Sharing out the kinetic energy in H₁₀⁹⁺ as a bicapped square antiprism

Nuclei 1–4 (charge 1) are at height z = 0.5, 0.7 from the z axis, at azimuths 0°, 90°, 180° and 270°; nuclei 5–8 (charge 1) are at height z = −0.5, 0.7 from the z axis, at azimuths 45°, 135°, 225° and 315°; nucleus 9 (charge 1) is at (0,0,1.5); nucleus 10 (charge 1) is at (0,0,−1.5). They are held fixed. An electron in ℝ³, at distances r₁, …, r₁₀ from them, has H = −½Δ − 1/r₁ − … − 1/r₁₀ in atomic units. How well do fragments of fewer than 10 nuclei bound its ground energy E from below?

Bounds are rounded outwards (lower ones down, upper ones up). Gaps, and the percentages of them closed, come from the printed bounds.

The point group D₄d makes the sites within {1–8} and {9,10} equivalent. The distances are
site | to 1–8 | to 9,10
1 | 0.990 (×2), 1.13 (×2), 1.4, 1.63 (×2) | 1.22, 2.12
9 | 1.22 (×4), 2.12 (×4) | 3

If H is an average of Hamiltonians with charges on fewer sites, E is at least the average of their ground energies, since H's ground state is a trial state for each of these fragments. If each fragment's weight is shared among its images under D₄d, it's enough to match the total charges 8 on {1–8} and 2 on {9,10}. Single atoms do best with charge 10 each and the weights 4/5 and 1/5, which gives E ≥ −50. For more sites, a search with linear programs picks weights, and charges in steps of 0.5. Beyond pairs it skips some sets of sites, favouring the most spread out. Pairs are certified in spheroidal coordinates, larger fragments by Birman–Schwinger.

With nearest-neighbour pairs:
−½Δ − 5/r₁ − 5/r₂ (sites 0.990 apart) ≥ −18.19, weight 3/5
−½Δ − 5/r₁ − 5/r₉ (sites 1.22 apart) ≥ −16.88, weight 2/5
The charges add up: (3/5)(10) + (2/5)(5) = 8 on {1–8}; (2/5)(5) = 2 on {9,10}. So E ≥ −(3/5)(18.19) − (2/5)(16.88) ≥ −17.67.

With all pairs:
−½Δ − 5/r₁ − 5/r₆ (sites 1.63 apart) ≥ −15.62, weight 3/5
−½Δ − 5/r₁ − 5/r₁₀ (sites 2.12 apart) ≥ −14.87, weight 2/5
The charges add up: (3/5)(10) + (2/5)(5) = 8 on {1–8}; (2/5)(5) = 2 on {9,10}. So E ≥ −(3/5)(15.62) − (2/5)(14.87) ≥ −15.32.

With triples:
−½Δ − 3.5/r₁ − 3.5/r₃ − 3.5/r₁₀ (sites 1.4, 2.12, 2.12 apart) ≥ −10.67, weight 5/9
−½Δ − 5/r₁ − 5/r₆ (sites 1.63 apart) ≥ −15.62, weight 1/3
−½Δ − 3.5/r₁ − 3.5/r₆ − 0.5/r₉ (sites 1.63, 1.22, 2.12 apart) ≥ −8.84, weight 1/9
The charges add up: (5/9)(7) + (1/3)(10) + (1/9)(7) = 8 on {1–8}; (5/9)(3.5) + (1/9)(0.5) = 2 on {9,10}. So E ≥ −(5/9)(10.67) − (1/3)(15.62) − (1/9)(8.84) ≥ −12.12.

With quadruples allowed, the search finds nothing better than −12.12.

All 10 nuclei together, with 17 Sturmian shells each, give −8.4017 ≤ E ≤ −8.4002 in 2.7 s. Gaps are measured from −8.4002.
fragments | site sets tried | lower | gap/(−E) | previous gap closed | added time
atoms | 2 | −50 | 495% | – | –
nearest-neighbour pairs | 2 | −17.67 | 110% | 78% | 0.1 s
all pairs | 7 | −15.32 | 82% | 25% | 0.3 s
triples | 4 | −12.12 | 44% | 46% | 13 s
quadruples | 4 | −12.12 | 44% | 0% | 11 s

By weight, the chosen pairs are 1.83 apart, against 1.45 over all 45 pairs. Searching again without one pair and its equivalents takes −15.32 to −15.68 for {1,6} and −15.33 for {1,10}. The pair bound lets each fragment choose its own state, with these uncertified moments:
state | ⟨−½Δ⟩ | ⟨1/r⟩ at 1–8 | ⟨1/r⟩ at 9,10
{1,6}, charges 5, 5 | 12.2 | 2.78 | –
{1,10}, charges 5, 5 | 12.4 | 2.73 | 2.73
all 10 | 1.5 | 1.07 | 0.680
On average they pay 12.3 of kinetic energy for 27.6 of attraction, where the real state pays 1.5 for 9.9.

The nuclei repel by at least 33.54, so the −17.67 from nearest-neighbour pairs, unlike the atoms' bound, puts this geometry above −0.5, the energy of hydrogen and 9 distant bare nuclei.